Low levels of a sum of two powers, bounded by tangent power laws

In the continuum in three dimensions, H = −∇² + V(r) (ħ = 1, mass ½), with V(r) = r + 0.2√r. A level (n,ℓ) has n radial nodes and angular momentum ℓ. Bound (0,0), (0,1), (1,1), (0,3), (1,2), (0,4), (2,1), (1,3) and (3,0), with errors relative to each level's kinetic energy.

Bounds are rounded outwards (lower ones down, upper ones up). Errors and gaps come from the printed numbers.

Here V′ = 0.1/√r + 1 is positive, and V″ = −0.05/r^(3/2). If V is a convex function of h(r), each tangent c + a h lies below V and bounds every level from below, by min–max. Concavity gives upper bounds. Any contact radius t is valid. The tables round the best t, and give the tangent's a and c, the level in the potential a h, and the bound that results. Errors are measured from the middle of the node count's intervals, in the last table.

For h = −1/r, rV″ + 2V′ = 0.15/√r + 2 is positive, so V is convex in h. Then a = 0.1t^(3/2) + t² and c = 0.3√t + 2t. The Coulomb levels give E ≥ c − 0.25a²/N², with N = n + ℓ + 1. This is best where t³V′ = 0.1t^(5/2) + t³ equals 2N².
level | N | t | a | c | level of a h | lower | error
(0,0) | 1 | 1.22 | 1.6232 | 2.7714 | −0.6587 | 2.112 | 57%
(0,1) | 2 | 1.95 | 4.075 | 4.319 | −1.038 | 3.28 | 32%
(1,1) | 3 | 2.6 | 7.179 | 5.684 | −1.432 | 4.25 | 58%
(0,3) | 4 | 3.1 | 10.156 | 6.728 | −1.612 | 5.11 | 17%
(1,2) | 4 | 3.1 | 10.156 | 6.728 | −1.612 | 5.11 | 46%
(0,4) | 5 | 3.6 | 13.643 | 7.769 | −1.861 | 5.90 | 14%
(2,1) | 4 | 3.1 | 10.156 | 6.728 | −1.612 | 5.11 | 70%
(1,3) | 5 | 3.6 | 13.643 | 7.769 | −1.861 | 5.90 | 38%
(3,0) | 4 | 3.1 | 10.156 | 6.728 | −1.612 | 5.11 | 89%

For h = r², rV″ − V′ = −0.15/√r − 1 is negative, so V is concave in h. Then a = 0.05/t^(3/2) + 0.5/t and c = 0.15√t + 0.5t. The oscillator gives E ≤ c + M√a, with M = 4n + 2ℓ + 3. This is best where t³V′ = 0.1t^(5/2) + t³ equals 0.5M².
level | M | t | a | c | level of a h | upper | error
(0,0) | 3 | 1.61 | 0.33503 | 0.9953 | 1.7365 | 2.732 | 19%
(0,1) | 5 | 2.3 | 0.2317 | 1.377 | 2.407 | 3.79 | 12%
(1,1) | 9 | 3.4 | 0.15503 | 1.977 | 3.544 | 5.53 | 17%
(0,3) | 9 | 3.4 | 0.15503 | 1.977 | 3.544 | 5.53 | 6.7%
(1,2) | 11 | 3.9 | 0.1347 | 2.246 | 4.037 | 6.29 | 15%
(0,4) | 11 | 3.9 | 0.1347 | 2.246 | 4.037 | 6.29 | 5.3%
(2,1) | 13 | 4.3 | 0.1219 | 2.461 | 4.539 | 7.00 | 19%
(1,3) | 13 | 4.3 | 0.1219 | 2.461 | 4.539 | 7.00 | 12%
(3,0) | 15 | 4.8 | 0.1089 | 2.729 | 4.950 | 7.68 | 21%

For h = √r, rV″ + V′/2 = 0.5 is positive, so V is convex in h. Then a = 0.2 + 2√t and c = −t. By scaling, E ≥ c + ε a^(4/5), where ε is a node-count bound for −∇² + √r.
level | ε | t | a | c | level of a h | lower | error
(0,0) | 1.8333 | 1.46 | 2.6166 | −1.4600 | 3.9575 | 2.497 | 10%
(0,1) | 2.3004 | 2.1 | 3.0983 | −2.1000 | 5.6846 | 3.584 | 6.0%
(1,1) | 2.8543 | 3.1 | 3.7214 | −3.100 | 8.167 | 5.06 | 10%
(0,3) | 2.9544 | 3.3 | 3.83318 | −3.30000 | 8.65599 | 5.355 | 3.3%
(1,2) | 3.1203 | 3.6 | 3.9947 | −3.600 | 9.449 | 5.84 | 8.6%
(0,4) | 3.2123 | 3.8 | 4.09872 | −3.8000 | 9.9297 | 6.129 | 2.7%
(2,1) | 3.2858 | 3.9 | 4.1497 | −3.900 | 10.258 | 6.35 | 12%
(1,3) | 3.3575 | 4.1 | 4.2497 | −4.100 | 10.683 | 6.58 | 7.1%
(3,0) | 3.4521 | 4.2 | 4.2988 | −4.200 | 11.086 | 6.88 | 14%

For h = r, V″ = −0.05/r^(3/2) is negative, so V is concave in h. Then a = 0.1/√t + 1 and c = 0.1√t. By scaling, E ≤ c + ε a^(2/3), where ε is a node-count bound for −∇² + r.
level | ε | t | a | c | level of a h | upper | error
(0,0) | 2.3382 | 1.52 | 1.081111 | 0.12329 | 2.46299 | 2.5863 | 0.80%
(0,1) | 3.3613 | 2.2 | 1.06742 | 0.14832 | 3.51073 | 3.6591 | 0.39%
(1,1) | 4.8845 | 3.2 | 1.055902 | 0.17889 | 5.06488 | 5.2438 | 0.56%
(0,3) | 5.051 | 3.3 | 1.05505 | 0.18166 | 5.23471 | 5.4164 | 0.18%
(1,2) | 5.6298 | 3.7 | 1.051988 | 0.19235 | 5.82327 | 6.0157 | 0.43%
(0,4) | 5.7945 | 3.8 | 1.051299 | 0.19494 | 5.99101 | 6.1860 | 0.14%
(2,1) | 6.2077 | 4.1 | 1.049386 | 0.2025 | 6.4104 | 6.613 | 0.58%
(1,3) | 6.3322 | 4.2 | 1.048795 | 0.20494 | 6.53655 | 6.7415 | 0.34%
(3,0) | 6.7868 | 4.5 | 1.04714 | 0.2121 | 6.9984 | 7.211 | 0.68%

A validated node count gives the true levels. They are shown with the gap between the best bounds above and the uncertified kinetic energy and mean radius:
level | E between | envelope gap | ⟨T⟩ | ⟨r⟩
(0,0) | 2.57971 and 2.57972 | 11% | 0.820 | 1.52
(0,1) | 3.65448 and 3.65449 | 6.4% | 1.17 | 2.19
(1,1) | 5.23428 and 5.23429 | 11% | 1.69 | 3.20
(0,3) | 5.41327 and 5.41328 | 3.5% | 1.74 | 3.31
(1,2) | 6.00732 and 6.00733 | 9.1% | 1.94 | 3.69
(0,4) | 6.18323 and 6.18324 | 2.9% | 2.00 | 3.80
(2,1) | 6.6005 and 6.6006 | 12% | 2.13 | 4.07
(1,3) | 6.73409 and 6.73410 | 7.4% | 2.18 | 4.16
(3,0) | 7.1950 and 7.1951 | 14% | 2.33 | 4.46

Of the eight steps between these levels in order of energy, the envelopes prove (0,0) < (0,1), (0,1) < (1,1), (1,1) < (0,3), (0,3) < (1,2), (1,2) < (0,4), (0,4) < (2,1) and (1,3) < (3,0). Convexity in −1/r itself (Baumgartner–Grosse–Martin) puts (1,2) above (0,3), (2,1) above (1,2), (1,3) above (0,4) and (3,0) above (2,1), in fact by 0.59, 0.59, 0.55 and 0.59. Concavity in r² puts (1,1) below (0,3), (1,2) below (0,4) and (2,1) below (1,3), in fact by 0.18, 0.18 and 0.13.